Casimir bounds for Cr₈Fe₄ as a 12-site fragment of the face-centred cubic lattice

Sites 1, 3, 6, 12 are Fe³⁺ (s = 5/2); sites 2, 4, 5, 7…11 are Cr³⁺ (s = 3/2). H = Σ J Sᵢ·Sⱼ over 20 bonds (model values, cm⁻¹):
J = 60 on 3–6
J = 20 on 1–2, 3–4, 3–5, 3–7, 4–7, 5–7, 6–9, 6–10, 6–11, 8–12, 9–11, 10–11
J = 4 on 2–4, 2–5, 7–11, 8–9, 8–10
J = −4 on 2–3, 6–8
Bound E₀, the lowest of its 8.5×10⁷ energies, by splitting H into solvable pieces.

Bounds are rounded outwards (lower ones down, upper ones up). Gaps, the slack and its shares come from the printed numbers.

If H is a sum of pieces, E₀ is at least the sum of their lowest eigenvalues. S(A) sums the spins on the sites A, so S(A)² = Σ s(s+1) + 2Σ Sᵢ·Sⱼ. Two such spins of sizes a and b, coupled to c (written a ⊗ b → c), have S(A)·S(B) = [c(c+1) − a(a+1) − b(b+1)]/2. Images are under the 8 symmetries generated by (9 10), (4 5) and (1 12)(2 8)(3 6)(4 9)(5 10)(7 11).

Minimizing each bond, E₀ ≥ −8×20×(3/2)×(5/2 + 1) − 2×4×(3/2)×(5/2) − 5×4×(3/2)×(3/2 + 1) − 60×(5/2)×(5/2 + 1) − 4×20×(3/2)×(3/2 + 1) = −1770. That would need S₃·S(4,5,6,7) = −3×5.25 − 8.75 = −24.5, below its minimum −20.

A star is a site with some of its neighbours. A linear program shares the couplings among stars:
  4 S₂·S(1,4,5) ≥ −4×(3/2)×(11/2 + 1) = −39; likewise S₈·S(9,10,12)
  10 S₃·S(4,5,6) ≥ −10×(5/2)×(11/2 + 1) = −162.5; likewise S₆·S(3,9,10)
  10 S₃·S(4,6,7) ≥ −10×(5/2)×(11/2 + 1) = −162.5; likewise S₃·S(5,6,7), S₆·S(3,9,11) and S₆·S(3,10,11)
  2 S₇·S(4,5,11) ≥ −2×(3/2)×(9/2 + 1) = −16.5; likewise S₁₁·S(7,9,10)
  18 S₇·S(4,5) ≥ −18×(3/2)×(3 + 1) = −108; likewise S₁₁·S(9,10)
  16 S₁·S₂ ≥ −16×(3/2)×(5/2 + 1) = −84; likewise S₈·S₁₂
  −4 S₂·S₃ ≥ −4×(3/2)×(5/2) = −15; likewise S₆·S₈
Pairs in several pieces get their full J: 16 + 4 = 20 on 1–2; 2×10 = 20 on 3–4, 3–7; 6×10 = 60 on 3–6; 18 + 2 = 20 on 4–7; 2×2 = 4 on 7–11 (and pairs equivalent by symmetry). So E₀ ≥ −2×39 − 2×162.5 − 4×162.5 − 2×16.5 − 2×108 − 2×84 − 2×15 = −1500. No weights do better: ⟨Sᵢ·Sⱼ⟩ = −5.25 on 1–2, 8–12; 3.75 on 2–3, 6–8; −2.25 on 2–4, 2–5, 7–11, 8–9, 8–10; −3.75 on 3–4, 3–5, 3–7, 6–9, 6–10, 6–11; −8.75 on 3–6; −3 on 4–7, 5–7, 9–11, 10–11 obeys all such inequalities at this energy. But it makes S(3,4,7)² = 16.25 + 2×(−2×3.75 − 3) = −4.75, below its minimum 0.75.

Adding triangles:
  4 S₂·S(1,4,5) ≥ −4×(3/2)×(11/2 + 1) = −39; likewise S₈·S(9,10,12)
  2 S₇·S(4,5,11) ≥ −2×(3/2)×(9/2 + 1) = −16.5; likewise S₁₁·S(7,9,10)
  10 S₃·S(4,6) ≥ −10×(5/2)×(4 + 1) = −125; likewise S₃·S(5,6), S₆·S(3,9) and S₆·S(3,10)
  5 S(3,4,7)² ≥ 5×(1/2)×(3/2) = 3.75; likewise S(3,5,7)², S(6,9,11)² and S(6,10,11)²
  8 S₇·S(4,5) ≥ −8×(3/2)×(3 + 1) = −48; likewise S₁₁·S(9,10)
  16 S₁·S₂ ≥ −16×(3/2)×(5/2 + 1) = −84; likewise S₈·S₁₂
  −4 S₂·S₃ ≥ −4×(3/2)×(5/2) = −15; likewise S₆·S₈
  20 S₃·S₆ ≥ −20×(5/2)×(5/2 + 1) = −175
Pairs in several pieces get their full J: 16 + 4 = 20 on 1–2; 2×10 = 20 on 3–4, 3–7; 20 + 4×10 = 60 on 3–6; 10 + 8 + 2 = 20 on 4–7; 2×2 = 4 on 7–11 (and pairs equivalent by symmetry). Subtract the squares' s(s+1) terms, 40×3.75 + 20×8.75 = 325. So E₀ ≥ −2×39 − 2×16.5 − 4×125 + 4×3.75 − 2×48 − 2×84 − 2×15 − 175 − 325 = −1390. Bicliques such as S(2,7)·S(3,4,5) gain nothing.

S(A)², S(B)² and S(A)·S(B) commute, so mixed pieces are solvable too, bonded or not:
  −1.8 S(1,2)·S(4,5,7) + 7.1 S(1,2)² + 0.4 S(4,5,7)² is least at 1 ⊗ 3/2 → 5/2: −1.8×1.5 + 7.1×2 + 0.4×3.75 = 13 [2 images]
  5.8 S₂·S(1,4,5,7) + 0.9 S(1,4,5,7)² is least at 3/2 ⊗ 4 → 5/2: 5.8×(−7.5) + 0.9×20 = −25.5 [2 images]
  20 S₃·S(4,5,6,7) + 4.5 S(4,5,6,7)² is least at 5/2 ⊗ 5 → 5/2: 20×(−15) + 4.5×30 = −165 [2 images]
  −4.8 S₃·S(7,9,10,11) + 2.1 S(7,9,10,11)² is least at 5/2 ⊗ 2 → 9/2: −4.8×5 + 2.1×6 = −11.4 [2 images]
  −4.2 S(3,7)·S(9,10,11) + 1.4 S(3,7)² + 2.1 S(9,10,11)² is least at 4 ⊗ 7/2 → 15/2: −4.2×14 + 1.4×20 + 2.1×15.75 = 2.275 [2 images]
  −4 S₂·S(3,7) + S(3,7)² is least at 3/2 ⊗ 3 → 9/2: −4×4.5 + 12 = −6 [2 images]
  20 S₃·S₆ ≥ −20×(5/2)×(5/2 + 1) = −175
  −20 S₄·S₅ ≥ −20×(3/2)×(3/2) = −45; likewise S₉·S₁₀
  4 S₇·S₁₁ ≥ −4×(3/2)×(3/2 + 1) = −15
Pairs in several pieces get their full J: 14.2 + 5.8 = 20 on 1–2; 1.8 − 1.8 = 0 on 1–4, 1–7; 5.8 − 1.8 = 4 on 2–4; 5.8 − 1.8 − 4 = 0 on 2–7; 3×20 = 60 on 3–6; 20 + 2.8 + 2 − 4.8 = 20 on 3–7; 9 − 4.2 − 4.8 = 0 on 3–9, 3–11; 9 + 2×4.2 + 1.8 + 0.8 − 20 = 0 on 4–5; 9 + 2×4.2 + 1.8 + 0.8 = 20 on 4–7; 4.2 − 4.2 = 0 on 4–11; 2×4.2 + 4 − 2×4.2 = 4 on 7–11 (and pairs equivalent by symmetry). Subtract the squares' s(s+1) terms, 29.8×8.75 + 83.2×3.75 = 572.75. So E₀ ≥ 2×13 − 2×25.5 − 2×165 − 2×11.4 + 2×2.275 − 2×6 − 175 − 2×45 − 15 − 572.75 = −1238.

Any state's mean energy bounds E₀ from above. A collinear state with 2, 3, 7, 9, 10, 12 down frustrates 3–7, 6–11 and gives −375 − 6×75 − 4×45 − 2×15 − 5×9 + 2×75 = −930. In a coupled state Sᵢ acts as gᵢS(A) (projection theorem), with g = 1 at first. Joining A to B adds the energy K times the product S(A)·S(B), where K = Σ J gᵢgⱼ over the bonds between them:
  Align S(4,5) to 3: g = 1/2.
  Align S(9,10) to 3: g = 1/2.
  S₁ with S₂, 5/2 ⊗ 3/2 → 1: product (2 − 8.75 − 3.75)/2 = −5.25, K = 20, energy −105; g scales by (8.75 − 5.25)/2 = 7/4 and −3/4.
  S(4,5) with S₇, 3 ⊗ 3/2 → 3/2: product (3.75 − 12 − 3.75)/2 = −6, K = 2×20×(1/2) = 20, energy −120; g scales by (12 − 6)/3.75 = 8/5 and −3/5.
  S(4,5,7) with S₆, 3/2 ⊗ 5/2 → 4: product (20 − 3.75 − 8.75)/2 = 3.75, K = 0, energy 0; g scales by (3.75 + 3.75)/20 = 3/8 and 5/8.
  S₈ with S₁₂, 3/2 ⊗ 5/2 → 1: product (2 − 3.75 − 8.75)/2 = −5.25, K = 20, energy −105; g scales by (3.75 − 5.25)/2 = −3/4 and 7/4.
  S₃ with S(4,5,6,7), 5/2 ⊗ 4 → 3/2: product (3.75 − 8.75 − 20)/2 = −12.5, K = 2×20×(3/10) + 60×(5/8) + 20×(−9/40) = 45, energy −562.5; g scales by (8.75 − 12.5)/3.75 = −1 and 2.
  S(1,2) with S(3…7), 1 ⊗ 3/2 → 5/2: product (8.75 − 2 − 3.75)/2 = 1.5, K = −4×(−1)×(−3/4) + 2×4×(−3/4)×(3/5) = −6.6, energy −9.9; g scales by (2 + 1.5)/8.75 = 2/5 and 3/5.
  S(1…7) with S(8,12), 5/2 ⊗ 1 → 3/2: product (3.75 − 8.75 − 2)/2 = −3.5, K = −4×(−3/4)×(3/4) = 2.25, energy −7.875; g scales by (8.75 − 3.5)/3.75 = 7/5 and −2/5.
  S(1…8,12) with S₁₁, 3/2 ⊗ 3/2 → 3: product (12 − 3.75 − 3.75)/2 = 2.25, K = 20×(21/20) + 4×(−189/500) = 19.488, energy 43.848; g scales by 1/2 and 1/2.
  S(1…8,11,12) with S(9,10), 3 ⊗ 3 → 0: product (0 − 12 − 12)/2 = −12, K = 2×20×(1/2)×(21/40) + 2×4×(3/20)×(1/2) + 2×20×(1/2)×(1/2) = 21.1, energy −253.2.
So E₀ ≤ −2×105 − 120 − 562.5 − 9.9 − 7.875 + 43.848 − 253.2 = −1119.627, with S = 0.

method | certified E₀ | relative gap to −1151.9
20 bonds | ≥ −1770.0 | 54%
+ 112 stars | ≥ −1500.0 | 30%
+ 8 triangles | ≥ −1390.0 | 21%
+ 15 bicliques | ≥ −1390.0 | 21%
16 pieces as above | ≥ −1238.0 | 7.5%
best mixed pieces found on pairs, ≤ 6 connected sites, stars or bicliques (0.2 s) | ≥ −1228.7 | 6.7%
SDP, ⟨O†O⟩ ≥ 0 for O linear in the spins (26 moments, <0.1 s) | ≥ −1421.9 | 23%
SDP, O quadratic (654 moments, 0.6 s) | ≥ −1158.6 | 0.58%
collinear | ≤ −930.0 | 19%
coupled | ≤ −1119.6 | 2.8%
matrix-product state (80 multiplets kept, S = 0, 1 s) | ≤ −1151.9 | 0

Uncertified ⟨Sᵢ·Sⱼ⟩, averaged over images, in the matrix-product state (coupled state in brackets): −5.09 (−5.25) on 1–2, 2.48 (1.55) on 2–3, −1.83 (−0.79) on 2–4, −3.53 (−3.45) on 3–4, −7.94 (−7.81) on 3–6, 1.95 (2.59) on 3–7, −2.60 (−3.00) on 4–7, −2.60 (−0.85) on 7–11. The last split's slack, −1151.9 + 1238 = 86.1, divides among its pieces by how far their means in that state (from unrounded correlations) exceed their minima:
piece | mean | minimum | share with images
−4.2 S(3,7)·S(9,10,11) + 1.4 S(3,7)² + 2.1 S(9,10,11)² | 11.1 | 2.275 | 20%
20 S₃·S₆ | −159 | −175 | 19%
−4 S₂·S(3,7) + S(3,7)² | 0.9 | −6 | 16%
20 S₃·S(4,5,6,7) + 4.5 S(4,5,6,7)² | −158.2 | −165 | 16%
−4.8 S₃·S(7,9,10,11) + 2.1 S(7,9,10,11)² | −6.5 | −11.4 | 11%
−1.8 S(1,2)·S(4,5,7) + 7.1 S(1,2)² + 0.4 S(4,5,7)² | 16.2 | 13 | 7%
4 S₇·S₁₁ | −10.4 | −15 | 5%
5.8 S₂·S(1,4,5,7) + 0.9 S(1,4,5,7)² | −23.4 | −25.5 | 5%
−20 S₄·S₅ | −45 | −45 | 0%
Rounding makes the shares total 99%.